Pairing of 10 active spin-½ atoms in shells of a circular trap: quasi-spin bounds

Above one frozen level, the model keeps four levels at ε = 0, 1, 2, 3 (in model units), with room for Ω = 2, 3, 4, 5 time-reversed pairs. All 10 spin-½ atoms are paired (seniority 0). With p_j pairs in level j, and S₊ = Σ S_j₊ creating a pair in any state,
H = 2 p₂ + 4 p₃ + 6 p₄ − G S₊S₋, G = 0.6.
Bound the lowest energy E in this sector.

Bounds are rounded outwards (lower ones down, upper ones up), and the terms that go into them to the safe side. Gaps come from the printed numbers, unless stated otherwise.

The levels are quasi-spins 1, 3/2, 2, 5/2, with S_j₊S_j₋ = p_j(Ω_j − p_j + 1). The Fermi sea p = (2, 3, 0, 0) gives E ≤ 6 − 0.6·(2·1 + 3·1) = 3. The total quasi-spin is ≤ 7, so its Casimir gives S₊S₋ ≤ 5·10 = 50 and E ≥ 6 − 0.6·50 = −24. The state φ that attains 50 fills each level to 5/14, and has energy (5/14)·52 − 30 ≤ −11.42.

Cauchy–Schwarz. With weights w = 0.18, 0.25, 0.27, 0.3 of sum 1, S₊S₋ ≤ Σ S_j₊S_j₋/w_j, so H ≥ Σ f_j(p_j) with convex f_j:
f₁ = −(0.6/0.18) p(3 − p), increments −6.67, 0
f₂ = 2 p − (0.6/0.25) p(4 − p), increments −5.20, −0.40, 4.40
f₃ = 4 p − (0.6/0.27) p(5 − p), increments −4.89, −0.44, 4.00, 8.44
f₄ = 6 p − (0.6/0.3) p(6 − p), increments −4.00, 0, 4.00, 8.00, 12.00
The 5 smallest increments end at −0.44 (next: −0.40) and give p = (1, 1, 2, 1), so E ≥ −6.667 − 5.2 − 5.334 − 4 ≥ −21.21.

Schur complement. The state φ draws 5 of 14 places without replacement, so its energy variance is (5·9/13)·[256/14 − (52/14)²] ≤ 15.542. Orthogonal to φ the quasi-spin is ≤ 6, so S₊S₋ ≤ 4·9 and H ≥ 6 − 0.6·36 = −15.6. With φ's energy rounded down, the lower root of (−11.429 − E)(−15.6 − E) = 15.542 gives E ≥ −17.98.

Two-level pieces. Write H as a sum of three pieces, each with one step of the spectrum and a share of G, so that E is at least the sum of their minima. With q pairs above level k, a piece is tridiagonal in q, for two quasi-spins that Perron–Frobenius makes maximal.
k | piece | quasi-spins | q | lowest ≥
1 | 2 q − 0.168 S₊S₋ | 1, 6 | 3 to 5 | −0.611
2 | 2 q − 0.234 S₊S₋ | 5/2, 9/2 | 0 to 5 | −6.289
3 | 2 q − 0.198 S₊S₋ | 9/2, 5/2 | 0 to 5 | −7.370
Piece 1 has diagonal (0.624, 1.616, 3.28) and off-diagonal −0.168·(√72, √80). Shifted by 0.611, its pivots are 1.24, 0.582, 0.0084 > 0.
Piece 2 has diagonal (−1.17, −1.978, −1.85, −0.786, 1.214, 4.15) and off-diagonal −0.234·(√45, √128, √189, √192, √125). Shifted by 6.289, its pivots are 5.12, 3.83, 2.61, 1.54, 0.659, 0.058 > 0.
Piece 3 has diagonal (−4.95, −3.742, −1.742, 1.05, 4.634, 9.01) and off-diagonal −0.198·(√125, √192, √189, √128, √45). Shifted by 7.370, its pivots are 2.42, 1.60, 0.932, 0.473, 1.39, 15 > 0.
Summing all three, E ≥ −14.27.

Barta. No off-diagonal element of H is positive, so E is at least the least local energy Hψ/ψ of any ψ > 0. With the amplitude Π x_j^p_j on each placement of the 5 pairs, Hψ/ψ = Σ 2ε_j p_j − G[5 + (Σ p_j/x_j)(Σ (Ω_j − p_j) x_j)]. For x = 1, 0.805, 0.609, 0.501, the five lowest of the 41 fillings p and the highest are
(0, 0, 0, 5): 30 − 0.6·(5 + 9.981·6.851) ≥ −14.03
(0, 0, 4, 1): 22 − 0.6·(5 + 8.565·6.419) ≥ −13.99
(2, 3, 0, 0): 6 − 0.6·(5 + 5.727·4.941) ≥ −13.98
(2, 0, 3, 0): 12 − 0.6·(5 + 6.927·5.529) ≥ −13.98
(0, 0, 1, 4): 28 − 0.6·(5 + 9.627·6.743) ≥ −13.95
(0, 3, 0, 2): 18 − 0.6·(5 + 7.719·5.939) ≥ −12.51
So E ≥ −14.03.

The projected BCS state (S₁₊ + 0.78 S₂₊ + 0.6 S₃₊ + 0.48 S₄₊)⁵|0⟩/5! has a squared norm of about 31.7, the t⁵ coefficient of (1 + t)² (1 + 0.6084 t)³ (1 + 0.36 t)⁴ (1 + 0.2304 t)⁵. It has ⟨p⟩ ≈ 1.19, 1.38, 1.29, 1.14 and, from unrounded values, Σ 2ε_j⟨p_j⟩ ≤ 14.79765 and ⟨S₊S₋⟩ ≥ 46.8436, so E ≤ 14.79765 − 0.6·46.8436 ≤ −13.3085. Barta's least and greatest local energies Hψ/ψ for a converged ψ > 0 (41 components, 10 ms) give −13.3110 ≤ E ≤ −13.3109, with ⟨p⟩ ≈ 1.19, 1.37, 1.30, 1.14. That upper bound is a gain of 16.3109 on the sea, of which this projected state misses 0.015%.

The column G = 0.6 gives the gap from each lower bound above to −13.3109, as a share of that gain. The other two use their own gains, and retuned, unrounded bounds.
method | G = 0.15 | G = 0.6 | G = 2.4 | time
Casimir | 856% | 66% | 13% | <1 ms
Cauchy–Schwarz | 273% | 48% | 34% | 40 ms
Schur | 745% | 29% | 0.26% | <1 ms
two-level pieces | 139% | 5.9% | 0.26% | 50 ms
Barta | 112% | 4.4% | 0.19% | 20 ms